A particle in a polyiamond of 29 triangles

·· ·· ▲A ·· ·· ·· ·· ··
▼B ▲C ▼D ▲E ▼F ▲G ▼H ▲I
▲J ▼K ▲L ▼M ▲N ▼O ▲P ··
▼Q ▲R ▼S ▲T ▼U ▲V ▼W ··
▲X ▼Y ▲Z ▼a ▲b ▼c ·· ··

These equilateral triangles of side 1 are joined along their common edges. Bound the lowest eigenvalue λ₁ of the continuum −∇² with hard walls. How much must be known about the higher levels?

Bounds are rounded outwards (lower ones down, upper ones up), and the tabulated levels μ are rounded down and Ritz values up. Gaps come from the printed bounds.

The area is 29√3/4, so Faber–Krahn gives λ₁ ≥ 1.446. Along the three lattice directions, chord lengths ℓ are at most (4, 4, 4) in E, L, M, N, S, T and U; (4, 4, 3) in C, D, F, G, K, O, R, V and a; (4, 3, 3) in J, P, Q, W, Y, Z, b and c. Each chord costs at least π²/ℓ², |∇ψ|² is 2/3 of the three squared derivatives' sum, and no triangle, listed or not, has a smaller Σ1/ℓ² than the first, so λ₁ ≥ (2π²/3)(1/16 + 1/16 + 1/16) ≥ 1.233.

Crouzeix–Raviart functions are linear on each triangle and match only at edge midpoints. Their lowest level μ obeys μu = 16u − 4s, where s sums u over the other edges of an edge's two triangles. By Collatz–Wielandt, the largest s/u for any positive u on the 35 inner edges bounds μ from below:

edge | u | s | s/u ≤
AD | 28 | 46 + 55 = 101 | 3.608
BC | 28 | 46 + 54 = 100 | 3.572
CD | 46 | 28 + 28 + 54 + 55 = 165 | 3.587
CK | 54 | 28 + 46 + 43 + 78 = 195 | 3.612
DE | 55 | 28 + 46 + 46 + 79 = 199 | 3.619
EF | 46 | 55 + 79 + 33 = 167 | 3.631
EM | 79 | 55 + 46 + 94 + 92 = 287 | 3.633
FG | 33 | 46 + 24 + 47 = 117 | 3.546
GH | 24 | 33 + 47 + 7 = 87 | 3.625
GO | 47 | 33 + 24 + 73 + 39 = 169 | 3.596
HI | 7 | 24 | 3.429
JK | 43 | 54 + 23 + 78 = 155 | 3.605
JQ | 23 | 43 + 39 = 82 | 3.566
KL | 78 | 54 + 43 + 94 + 92 = 283 | 3.629
LM | 94 | 79 + 78 + 92 + 92 = 341 | 3.628
LS | 92 | 78 + 94 + 73 + 87 = 332 | 3.609
MN | 92 | 79 + 94 + 73 + 87 = 333 | 3.620
NO | 73 | 47 + 92 + 87 + 39 = 265 | 3.631
NU | 87 | 92 + 73 + 84 + 65 = 314 | 3.610
OP | 39 | 47 + 73 + 20 = 140 | 3.590
PW | 20 | 39 + 33 = 72 | 3.600
QR | 39 | 23 + 73 + 45 = 141 | 3.616
RS | 73 | 92 + 39 + 45 + 87 = 263 | 3.603
RY | 45 | 39 + 73 + 21 + 28 = 161 | 3.578
ST | 87 | 92 + 73 + 84 + 66 = 315 | 3.621
TU | 84 | 87 + 87 + 66 + 65 = 305 | 3.631
Ta | 66 | 87 + 84 + 35 + 33 = 239 | 3.622
UV | 65 | 87 + 84 + 33 + 32 = 236 | 3.631
VW | 33 | 20 + 65 + 32 = 117 | 3.546
Vc | 32 | 65 + 33 + 18 = 116 | 3.625
XY | 21 | 45 + 28 = 73 | 3.477
YZ | 28 | 45 + 21 + 35 = 101 | 3.608
Za | 35 | 66 + 28 + 33 = 127 | 3.629
ab | 33 | 66 + 35 + 18 = 119 | 3.607
bc | 18 | 32 + 33 = 65 | 3.612

So μ ≥ 16 − 4×287/79 = 116/79, from EM. Liu's bound 1/λ₁ ≤ 1/μ + (0.1893h)² allows for what such functions miss on triangles of side h. With h = 1 it gives λ₁ ≥ 1.394. From above, take a continuous piecewise linear ψ with these values on the lattice with h = 1/2, where dots lie on the wall:

             ·
           ·   ·
 ·   ·   ·   3   ·   ·   ·   ·   ·
   ·   3   7   8   8   6   3   0   ·
     ·   8  13  15  13   8   ·   ·   ·
   ·   7  14  18  18  14   7   ·
 ·   5  12  18  20  18  12   5   ·
   ·   7  14  18  18  14   7   ·
     ·   8  12  14  12   7   ·
   ·   2   6   7   7   5   ·
 ·   ·   ·   ·   ·   ·   ·

With Σψ² = 5353 and Σψψ′ = 14375 over neighbouring pairs, λ₁ ≤ 32(16059 − 14375)/(16059 + 14375) ≤ 1.771. On finer meshes, the same two methods give:

h | edges | μ | lower | upper | gap/upper | time
1/2 | 157 | 1.631 | 1.607 | 1.763 | 8.8% | 8 ms
1/4 | 662 | 1.6636 | 1.657 | 1.707 | 2.9% | 20 ms
1/8 | 2716 | 1.6749 | 1.673 | 1.690 | 1.0% | 40 ms
1/16 | 11000 | 1.6789 | 1.6785 | 1.6841 | 0.33% | 0.4 s (also bounding λ₂ to λ₅)

The finest mesh also proves λ₂ ≥ ρ = 4.14. For a normalized trial state u of energy Λ < ρ and a field σ with div σ = −Λu, let η² = ∫|σ − ∇u|². Lehmann–Goerisch gives 1/λ₁ ≤ 1/Λ + ρη²/(Λ²(ρ − Λ)).

degree | triangles | η² | lower | upper Λ | gap/upper | time
2 | 116 | 0.0090 | 1.672 | 1.688 | 0.95% | 10 ms
4 | 116 | 0.0019 | 1.6792 | 1.68246 | 0.19% | 20 ms
2 | 216, graded | 0.0015 | 1.6801 | 1.6827 | 0.15% | 10 ms
4 | 316, graded | 9.53×10⁻⁶ | 1.681256 | 1.681273 | 0.0010% | 30 ms

Keep degree 4 without grading, whose lowest Ritz values are 1.6825, 4.159, 4.299 and 7.142. With n states, ρ must bound level n + 1 and exceed the n-th of these.

n | source of ρ | ρ | λ₁ ≥ | gap/1.6825
1 | two equal discs (Krahn–Szegő) | 2.89 | 1.6779 | 0.27%
1 | h = 1/2 | 3.82 | 1.6790 | 0.21%
1 | h = 1/4 | 4.05 | 1.6792 | 0.20%
1 | h = 1/16 | 4.14 | 1.6792 | 0.20%
2 | h = 1/16 | 4.28 | 1.6793 | 0.19%
4 | h = 1/16 | 7.79 | 1.6800 | 0.15%